A quantum dot of six unit cubes in two layers

Layer 1:
· A ·
B C D
E · ·

Layer 2:
· · ·
· F ·
· · ·

Layers are stacked along z, with x to the right and y up the page. Bound the lowest eigenvalue λ of the continuum −∇² in the union of A to F, with ψ = 0 on its surface. How is the kinetic energy shared between the directions?

Bounds, including the ranges in percent, are rounded outwards (lower ones down, upper ones up). Gaps and those ranges come from the printed bounds.

Enlarging the dot lowers λ, so the enclosing 3×3×2 box gives λ ≥ π²(1/9 + 1/9 + 1/4) ≥ 4.660. The ball of the same volume 6, with a radius just under 1.1273, lies lower too (Faber–Krahn), so λ ≥ π²/1.1273² ≥ 7.766. Along a wall-to-wall chord of length ℓ, the kinetic energy is at least π²/ℓ² per unit probability. Summed over the axis-parallel chords through a point, 1/ℓ² is 1/9 + 1/4 + 1/4 = 11/18 in C; 1/9 + 1/4 + 1 = 49/36 in B; 1/9 + 1 + 1 = 19/9 in D; 1/4 + 1 + 1 = 9/4 in A, E and F. So λ ≥ 11π²/18 ≥ 6.031.

A plane section, which costs at least its own lowest level (certified separately), can replace two of the chords. Each cube then pays for its section and for the chord normal to it.

normal | sections and their lower bounds | a cheapest cube | λ ≥
x | ACF 9.58; BE 12.33; D 19.73 | C: 9.58 + π²/9 | 10.67
y | BCDF 8.10; A, E 19.73 | B: 8.10 + π²/4 | 10.56
z | ABCDE 7.68; F 19.73 | C: 7.68 + π²/4 | 10.14

The inscribed 3×1×1 box BCD gives λ ≤ 19π²/9 ≤ 20.84. A better trial state mixes the normalized ground states of four boxes, each extended by zero: u₁ on BCD (3×1×1, level 20.84), u₂ on AC (1×2×1, level 22.21), u₃ on BE (1×2×1, level 22.21) and u₄ on CF (1×1×2, level 22.21). Where they overlap, (∫uᵢuⱼ, ∫∇uᵢ·∇uⱼ) is (0.429, 5.78) for u₁u₂ and u₁u₄; (0.214, 2.89) for u₁u₃; (0.360, 5.34) for u₂u₄. These are rounded to the safe side, and ψ = 10u₁ + 7u₂ + 2u₃ + 7u₄ has ∫ψ² ≥ 365.96 and ∫|∇ψ|² ≤ 6606.74, so λ ≤ 18.06.

Hersch's method gives each shared face its own number p, and adds p∫ψ² over that face to the energy on one side and −p∫ψ² on the other, which changes nothing in total. Each cube then separates into intervals with these Robin coefficients at their ends (∞ at walls), and λ is at least the lowest cube's level. The table gives each interval's two coefficients and its ground state, with rounded constants and coordinates measured within the cube, and adds up the exact levels, each rounded down.

cube | x ends: ground state | y | z | level ≥
A | (∞, ∞): sin(πx) | (−2.4, ∞): sinh(2.36(1−y)) | (∞, ∞): sin(πz) | 9.86 − 5.56 + 9.86 = 14.16
B | (∞, −1.4): sinh(1.14x) | (2.4, ∞): sin(2.36(1−y)) | (∞, ∞): sin(πz) | −1.31 + 5.58 + 9.86 = 14.13
C | (1.4, 2.4): cos(1.66x − 0.70) | (∞, 2.4): sin(2.36y) | (∞, 2.4): sin(2.36z) | 2.76 + 5.58 + 5.58 = 13.92
D | (−2.4, ∞): sinh(2.36(1−x)) | (∞, ∞): sin(πy) | (∞, ∞): sin(πz) | −5.56 + 9.86 + 9.86 = 14.16
E | (∞, ∞): sin(πx) | (∞, −2.4): sinh(2.36y) | (∞, ∞): sin(πz) | 9.86 − 5.56 + 9.86 = 14.16
F | (∞, ∞): sin(πx) | (∞, ∞): sin(πy) | (−2.4, ∞): sinh(2.36(1−z)) | 9.86 + 9.86 − 5.56 = 14.16

Hence λ ≥ 13.92, set by C, which beats the planes' 10.67. Subdividing tightens this. Each row below uses the optimal p on its grid for the lower bound, and Rayleigh–Ritz with piecewise triquadratic functions for the upper one. Graded parts grow as 1:3:5 from both ends.

parts per side | numbers p | functions | lower | upper | gap/upper | time
1 | 5 | 11 | 14.03 | 16.04 | 13% | 6 ms
2 equal | 92 | 207 | 14.40 | 15.73 | 8.5% | 20 ms
4 equal | 944 | 2303 | 14.89 | 15.56 | 4.3% | 0.1 s
4 graded | 944 | 2303 | 15.08 | 15.51 | 2.8% | 0.1 s
6 graded | 3420 | 8591 | 15.25 | 15.48 | 1.5% | 0.8 s

Let T be the ground state's kinetic energy along one axis. Multiplying that term by t is the same as dividing lengths along the axis by √t, and the new level is at most 15.48 + (t − 1)T.

axis | t | lower | upper | hence
x | 0.64 | 13.59 | 13.97 | T ≤ 5.25
x | 1.44 | 16.45 | 16.92 | T ≥ 2.20
y | 0.64 | 12.91 | 13.27 | T ≤ 7.14
y | 1.44 | 17.28 | 17.79 | T ≥ 4.09
z | 0.64 | 12.73 | 13.11 | T ≤ 7.64
z | 1.44 | 17.45 | 17.93 | T ≥ 4.47

With 15.25 ≤ λ ≤ 15.48, T is 14% to 35% of λ along x (the best trial state has 23.8%), 26% to 47% of λ along y (the best trial state has 36.8%) and 28% to 51% of λ along z (the best trial state has 39.4%).